Error bounds on the B3–C4 spin correlation in 1,3-azaborine

1,3-Azaborine, C₄H₆BN, is the planar ring NH–CH–BH–CH–CH–CH, numbered 1 to 6 in that order. The ring atoms lie on a circle in the yz plane, with z pointing from its centre to N1 and numbers increasing from +z towards +y, and outside bonds are radial. It has N1–C2 = 1.35, C2–B3 = 1.51, B3–C4 = 1.52, C4–C5 = 1.40, C5–C6 = 1.40, C6–N1 = 1.35, N–H = 1.01, C–H = 1.09 and B–H = 1.19 Å. Ĥ is the Coulomb Hamiltonian of 6 π electrons (36 more are frozen) in 6 orbitals: π₁² π₂² π₃² of Hartree–Fock (RHF) in cc-pVDZ, and the 3 virtual π combinations closest to the STO-3G space. Its rounded integrals define a finite-basis problem, not the continuum one. Energies are in mEh, with totals counted from E(RHF) = −234.091 Eh. The Fock levels are π₁ −574 (58% on N1), π₂ −376 (45% on C5), π₃ −274 (30% on C2), π₄ 186 (28% each on C2 and C4), π₅ 270 (34% on C5) and π₆ 463 (37% on B3). Percentages are uncertified weights of orbitals on atoms and, below, of vectors in excitations i → a of the RHF determinant (only the largest are listed).

ψ is the lowest of 175 ¹A′ states (in Cs), and A is the B3–C4 spin correlation, the scalar product of the π spins on the two atoms. Operators are projected on these states. Atomic orbitals are the valence STO-3G functions, projected on the active orbitals and Löwdin-orthogonalized. Enclose ⟨A⟩ in ψ from the means E, a and standard deviations σ, Δ of Ĥ, A in trial states φ: configuration interaction truncated by excitation rank. A sharp floor under the second level may be used. Bounds are rounded outwards. Widths are taken from the printed bounds; other table entries, intermediate steps and diagnostics use unrounded values.

As an exception, ratios quoted in the text come from the printed numbers. Bounds on sin θ and the margin after ± are rounded up, and the worst-case cos θ down.

On the ¹A′ states, verified factorizations give A₋ = −0.75 ≤ A ≤ A₊ = 0.25. The determinant's Δ² = 0.300² is 11% π₂ π₃ → π₆², 11% π₂ π₃ → π₄ π₆ and 11% π₃ → π₅, and its σ² = 216² is 14% π₃² → π₄², 14% π₂ π₃ → π₄ π₅ and 9.5% π₁² → π₄². The second ¹A′ level (44% π₃ → π₄), rounded down, is β = 200. A verified Cholesky factorization of Ĥ − β plus a rank-one term proves that only ψ lies below it (this step needs the whole matrix, and is not timed below).

Write ψ = φ cos θ + χ sin θ, with χ ⊥ φ. Any admixture of levels above β adds to the spread of φ's energy, so (Temple, Eckart) tan θ ≤ σ/(β − E), which for CISD is 56.03/(200 + 56.0): at worst, sin θ = 0.2139 and cos θ = 0.9768. If B ⪰ 0 has mean b in φ, Cauchy–Schwarz gives ⟨B⟩ ≥ ⟨ψ|B|φ⟩²/b ≥ (b cos θ − Δ sin θ)²/b for a positive bracket (Weinhold). Here a = −0.157 and Δ = 0.3301. For B = A + 0.75 the bracket is 0.593×0.9768 − 0.3301×0.2139 = 0.509, so ⟨A⟩ ≥ −0.75 + 0.509²/0.593 ≈ −0.32. For B = 0.25 − A the bracket is 0.407×0.9768 − 0.3301×0.2139 = 0.327, so ⟨A⟩ ≤ 0.25 − 0.327²/0.407 ≈ −0.01. Without Δ, the bound a ± (A₊ − A₋) sin θ = −0.157 ± 0.214 is 1.4 times as wide.

The same steps for each trial state, with the milliseconds taken to find it, give:
φ | dimension | ms | E | σ | a | Δ | sin θ ≤ | lower | upper
RHF | 1 | <0.1 | 0.0 | 216 | −0.127 | 0.300 | 0.734 | −0.69 | A₊
CISD | 55 | 0.2 | −56.0 | 56.0 | −0.157 | 0.330 | 0.214 | −0.32 | −0.01
CISDT | 120 | 0.4 | −56.4 | 52.1 | −0.158 | 0.331 | 0.200 | −0.31 | −0.02
CISDTQ | 165 | 0.6 | −58.0 | 4.74 | −0.160 | 0.333 | 0.0184 | −0.173 | −0.147
CISDTQ5 | 174 | 0.7 | −58.0 | 4.34 | −0.160 | 0.333 | 0.0169 | −0.172 | −0.148

The RHF value, −0.1266, is first excluded by CISDTQ, and CISDTQ5 proves that correlation in this space lowers ⟨A⟩ by 0.021 to 0.046. ⟨A⟩ is negative, as CISD is the first to prove. The width at CISDTQ5 is 71% of 0.0336, the distance from RHF's −0.1266 to the uncertified true −0.1602.

Diagonalization (uncertified) gives E₀ = −58.06 and ⟨A⟩ = −0.1602, and locates the slack. For some of the trial states, the table compares the bound on sin θ that an exact E₀ would allow with the true value, and then shows what the error χ is made of and how much it changes ⟨A⟩:
φ | E − E₀ | Eckart's √((E − E₀)/(β − E₀)) | true sin θ | χ | unsigned cosine of χ and (A − a)φ | linear term, sin 2θ ⟨χ, Aφ⟩ | ⟨A⟩ − a
CISD | 2.1 | 0.090 | 0.039 | 71% quadruples | 0.14 | −0.0036 | −0.0037
CISDT | 1.7 | 0.082 | 0.034 | 92% quadruples | 0.11 | −0.0025 | −0.0025
CISDTQ | 0.0088 | 0.0059 | 0.0019 | 65% 6-fold excitations | 0.039 | −4.9×10⁻⁵ | −5.0×10⁻⁵
CISDTQ5 | 0.0066 | 0.0051 | 0.0015 | 98% 6-fold excitations | 0.031 | −3.2×10⁻⁵ | −3.2×10⁻⁵

At CISDT, the bound on sin θ is 5.9 times the truth: it allows for an error only 258 above E₀, while the root-mean-square excitation is 1510. For CISDT, (A − a)φ is 65% doubles and χ mainly quadruples, and taking the two as parallel overstates the linear term 9.1-fold.

With CISDTQ5's sin θ ≤ 0.0169, the same quantity at some other places is bounded too:
place | range | RHF | a | Δ | lower | upper
N1–C2 | [−0.75, 0.25] | −0.14 | −0.182 | 0.345 | −0.195 | −0.170
C2–B3 | [−0.75, 0.25] | −0.136 | −0.166 | 0.338 | −0.178 | −0.154
C4–C5 | [−0.75, 0.25] | −0.18 | −0.252 | 0.384 | −0.265 | −0.238
C5–C6 | [−0.75, 0.25] | −0.162 | −0.227 | 0.381 | −0.240 | −0.213
C6–N1 | [−0.75, 0.25] | −0.127 | −0.170 | 0.339 | −0.182 | −0.158
N1–B3 | [−0.75, 0.25] | −1×10⁻⁵ | 0.025 | 0.175 | 0.019 | 0.032
N1–C4 | [−0.75, 0.25] | −0.028 | −0.052 | 0.283 | −0.062 | −0.042

This proves the order {C4–C5, C5–C6} < {N1–C2, C6–N1, C2–B3, B3–C4} < N1–C4 < N1–B3.